Bounds on the lowest ²Σ⁺ and ⁴Σ⁺ levels of He₂H₂³⁺ (line, R = 0.8 bohr)

Three electrons move in the continuum around fixed nuclei: He(1), H(1), He(2) and H(2) lie on a line in that order, with spacing R, where R = 0.8. In atomic units Ĥ = h₁ + h₂ + h₃ + 1/r₁₂ + 1/r₁₃ + 1/r₂₃, with h = −∇²/2 − 2/r_He(1) − 1/r_H(1) − 2/r_He(2) − 1/r_H(2). Energies omit the nuclear repulsion, 3·2/0.8 + 1/1.6 + 4/1.6 + 2/2.4 ≈ 11.458. The point group is C∞v, of whose rotations about the z axis only multiples of 45° are used to sort the states. In each of the sectors ²Σ⁺ (totally symmetric) and ⁴Σ⁺, the levels are E₀ ≤ E₁ ≤ …, with each multiplet counted once. Enclose E₀.

Bounds are rounded outwards (lower ones and ρ down, upper ones up). Percentage gaps come from the printed numbers.

The simplest bound unites the centres. With the hydrogen-like g_A = −∇²/2 − 6/r_A, h = (1/3)g_He(1) + (1/6)g_H(1) + (1/3)g_He(2) + (1/6)g_H(2), so dropping the repulsion and filling each g's shells gives at least −40.5 for doublets (1s² 2s) and −27 for quartets (1s 2s 2p). The states of h below −0.79 are counted by the eigenvalues above 1 of its Birman–Schwinger kernel. Expanding that in 2024 Sturmians, with a bound on the rest, shows that eigenvalue number 32 is at most 0.982, so there are only 31: 11×σ + 6×π + 3×δ + φ. Gaussian orbitals |i⟩ approximate those, and 3×σ + 2×π more allow for correlation. Bounds on their residuals prove h ≥ Σ eᵢ|i⟩⟨i| − 0.79(1 − P), where P projects on all 38. These are the main ones used below, with their radius about the centre of charge, their mean inverse distance from each kind of centre (which shows where they sit) and their e:

orbital | √⟨r²⟩ | ⟨1/r_He(1)⟩ | ⟨1/r_H(1)⟩ | ⟨1/r_He(2)⟩ | ⟨1/r_H(2)⟩ | e
1σ | 0.846 | 0.99 | 1.55 | 1.85 | 0.94 | −5.826
2σ | 1.16 | 1.72 | 1.18 | 1.20 | 0.81 | −4.685
3σ | 1.56 | 0.87 | 1.00 | 0.95 | 1.18 | −2.926
1π | 1.44 | 0.69 | 0.87 | 0.84 | 0.62 | −2.867
4σ | 1.9 | 0.64 | 0.64 | 0.75 | 0.55 | −2.247
5σ | 2.4 | 0.66 | 0.67 | 0.63 | 0.52 | −1.981
1δ | 2.3 | 0.47 | 0.52 | 0.51 | 0.44 | −1.654
6σ | 3.2 | 0.45 | 0.50 | 0.45 | 0.46 | −1.415
1φ | 3.5 | 0.32 | 0.33 | 0.33 | 0.31 | −1.035

Without repulsion a configuration has its bare energy, the sum of its e. Bazley's projection restores part of the repulsion: by Cauchy–Schwarz, 1/r₁₂ is at least the operator that is (Q r₁₂ Q)⁻¹ on a set Q of orbital pairs and 0 elsewhere. One use of it is to split Ĥ into pairs, as half the sum of hᵢ + hⱼ + 2/rᵢⱼ. Each term is then above −9.194 (³Σ⁺) as a triplet and −9.661 (¹Σ⁺) as a singlet. That gives (3/4)(−9.194 − 9.661) ≥ −14.142 for doublets, which have on average 3/2 pairs of each kind, and (3/2)(−9.194) ≥ −13.791 for quartets, whose three pairs are all triplets. With the three projected repulsions kept together, a state with an electron outside P is only known to lie above the other two electrons' bound plus that electron's −0.79. That is a ceiling on the bounds, at −10.578 − 0.79 = −11.368 for doublets and −9.838 − 0.79 = −10.628 for quartets. With all pairs in Q, the sectors with the lowest bounds are:

sector | lowest configuration | bare | configurations | E₀ ≥
²Σ⁺ | (1σ)² 2σ | −5.826 − 5.826 − 4.685 = −16.337 | 2189 | −13.697
²Π | (1σ)² 1π | −5.826 − 5.826 − 2.867 = −14.519 | 3086 | −12.125
²Δ | (1σ)² 1δ | −5.826 − 5.826 − 1.654 = −13.306 | 2243 | −11.378
²Φ | (1σ)² 1φ | −5.826 − 5.826 − 1.035 = −12.687 | 1483 | ceiling
²Σ⁻ | 1σ (1π)² | −5.826 − 2.867 − 2.867 = −11.560 | 1279 | ceiling
⁴Σ⁺ | 1σ 2σ 3σ | −5.826 − 4.685 − 2.926 = −13.437 | 906 | −11.527
⁴Π | 1σ 2σ 1π | −5.826 − 4.685 − 2.867 = −13.378 | 1444 | −11.444
⁴Δ | 1σ 2σ 1δ | −5.826 − 4.685 − 1.654 = −12.165 | 1030 | −10.652
⁴Σ⁻ | 1σ (1π)² | −5.826 − 2.867 − 2.867 = −11.560 | 710 | ceiling
⁴Φ | 1σ 2σ 1φ | −5.826 − 4.685 − 1.035 = −11.546 | 674 | ceiling

The next bare energies in ²Σ⁺ are 1σ (2σ)² at −15.196, (1σ)² 3σ at −14.578 and (1σ)² 4σ at −13.899. The next bare energies in ⁴Σ⁺ are 1σ 2σ 4σ at −12.758, 1σ 2σ 5σ at −12.492 and 1σ 2σ 6σ at −11.926. With Q limited to pairs of the lowest orbitals (74 s in all), the ceiling and the first two levels' bounds are:

orbitals | ²Σ⁺ ceiling | E₀ ≥ | E₁ ≥ | ⁴Σ⁺ ceiling | E₀ ≥ | E₁ ≥
2 | −11.472 | −13.923 | −13.609 | −10.684 | −12.821 | −12.142
3 | −11.446 | −13.868 | −12.907 | −10.657 | −12.115 | −11.849
5 | −11.438 | −13.859 | −12.905 | −10.657 | −12.115 | −11.849
7 | −11.425 | −13.815 | −12.856 | −10.649 | −11.613 | −11.275
13 | −11.421 | −13.806 | −12.848 | −10.647 | −11.611 | −11.273
18 | −11.415 | −13.792 | −12.828 | −10.644 | −11.586 | −11.103
31 | −11.410 | −13.779 | −12.813 | −10.640 | −11.573 | −11.096
34 | −11.403 | −13.757 | −12.782 | −10.638 | −11.565 | −11.085
38 | −11.368 | −13.697 | −12.738 | −10.628 | −11.527 | −11.068

For a normalized ψ of K symmetrized correlated Gaussians, λ = ⟨Ĥ⟩ is an upper bound and r = (Ĥ − λ)ψ is the residual. If λ < ρ ≤ E₁, then (Ĥ − E₀)(Ĥ − ρ) ≥ 0, which gives Temple's E₀ ≥ λ − ‖r‖²/(ρ − λ). Even with half its kinetic energy, h is certified to stay above −8.2. So with T the electrons' kinetic energy and any s > 0, Ĥ + c ≥ (T + s)/2 for c = 24.6 + s/2. Dividing the product by Ĥ + c discounts the residual's short wavelengths, and gives the weighted bound E₀ ≥ λ − μ(ρ + c)/(ρ − λ) for a certified μ ≥ 2⟨r|(T + s)⁻¹|r⟩. Both norms are rounded up far enough to cover the rounding of λ.

²Σ⁺ has ρ = −12.738, s = 5 and c = 27.1:

K | λ | ‖r‖² | μ | Temple's bound | weighted bound | seconds
4 | −13.158 | 16.1 | 0.519 | −51.5 | −30.906 | 0.5
8 | −13.383 | 13.0 | 0.294 | −33.6 | −19.930 | 1.1
16 | −13.503 | 9.39 | 0.131 | −25.8 | −15.963 | 2.6
32 | −13.550 | 5.61 | 0.0467 | −20.46 | −14.376 | 6.7
64 | −13.567 | 3.75 | 0.0173 | −18.10 | −13.867 | 19
128 | −13.5737 | 1.92 | 0.00458 | −15.88 | −13.6525 | 66
256 | −13.5753 | 1.04 | 0.00116 | −14.82 | −13.5952 | 250

In the last row ρ − λ = 0.8373, so the weighted bound subtracts 0.00116·14.362/0.8373 ≤ 0.0199.

⁴Σ⁺ has ρ = −11.068, s = 5 and c = 27.1:

K | λ | ‖r‖² | μ | Temple's bound | weighted bound | seconds
4 | −11.147 | 12.9 | 0.395 | −174.5 | −91.307 | 0.5
8 | −11.295 | 11.5 | 0.255 | −62.0 | −29.305 | 1.1
16 | −11.403 | 8.15 | 0.122 | −35.8 | −17.242 | 2.5
32 | −11.453 | 5.84 | 0.0482 | −26.7 | −13.461 | 6.5
64 | −11.472 | 3.51 | 0.0169 | −20.17 | −12.143 | 20
128 | −11.479 | 1.96 | 0.00437 | −16.25 | −11.650 | 68
256 | −11.4807 | 1.04 | 0.00104 | −14.01 | −11.5212 | 260

In the last row ρ − λ = 0.4127, so the weighted bound subtracts 0.00104·16.032/0.4127 ≤ 0.0405.

Here are the lower bounds together. In brackets is each one's gap to the best upper bound, relative to the ionization energy (the ion's ground energy, from a separate trial function, less this level's upper bound: −10.525 + 13.575 = 3.050 for ²Σ⁺) and the mean electron repulsion (1.833 for ⁴Σ⁺).

method | ²Σ⁺ | ⁴Σ⁺
united centres | −40.5 (883%) | −27 (847%)
bare | −16.337 (91%) | −13.437 (107%)
pairs | −14.142 (19%) | −13.791 (126%)
Bazley, 38 orbitals | −13.697 (4.0%) | −11.527 (2.5%)
Temple | −14.82 (41%) | −14.01 (138%)
weighted | −13.5952 (0.65%) | −11.5212 (2.2%)
E₀ ∈ | [−13.5952, −13.5753] | [−11.5212, −11.4807]

⁴Σ⁺ − ²Σ⁺ is in [2.0541, 2.1145], and the first row whose bound on ⁴Σ⁺ proves that order is "bare". Adding at least 11.458 for the centres puts ²Σ⁺ above −2.138, at least 2.709 above separated ground-state He + He⁺ + H⁺ + H⁺ (at most −(2 − 5/16)² − 2 ≤ −4.847, by a screened 1s² trial function). Adding at least 11.458 for the centres puts ⁴Σ⁺ above −0.064, at least 4.436 above separated ground-state He⁺ + He⁺ + H + H⁺ (−2 − 2 − 1/2 = −4.5). The lowest doublet is ²Σ⁺, as the same methods give ²Π ≥ −12.125, ²Δ ≥ −11.378 and at least −11.368 in every other sector. The lowest quartet is ⁴Σ⁺, as the same methods give ⁴Π ≥ −11.444, ⁴Δ ≥ −10.652 and at least −10.628 in every other sector. The last trial functions have these means, which are not bounds (Σ runs over the electrons or their pairs, and equivalent centres are averaged):

state | kinetic energy | r₁₂ | Σ1/rᵢⱼ | Σ1/r_He(1) | Σ1/r_H(1) | Σ1/r_He(2) | Σ1/r_H(2)
²Σ⁺ | 6.740 | 1.50 | 2.564 | 3.649 | 3.917 | 4.479 | 2.708
⁴Σ⁺ | 7.210 | 1.99 | 1.833 | 3.380 | 3.428 | 3.766 | 2.803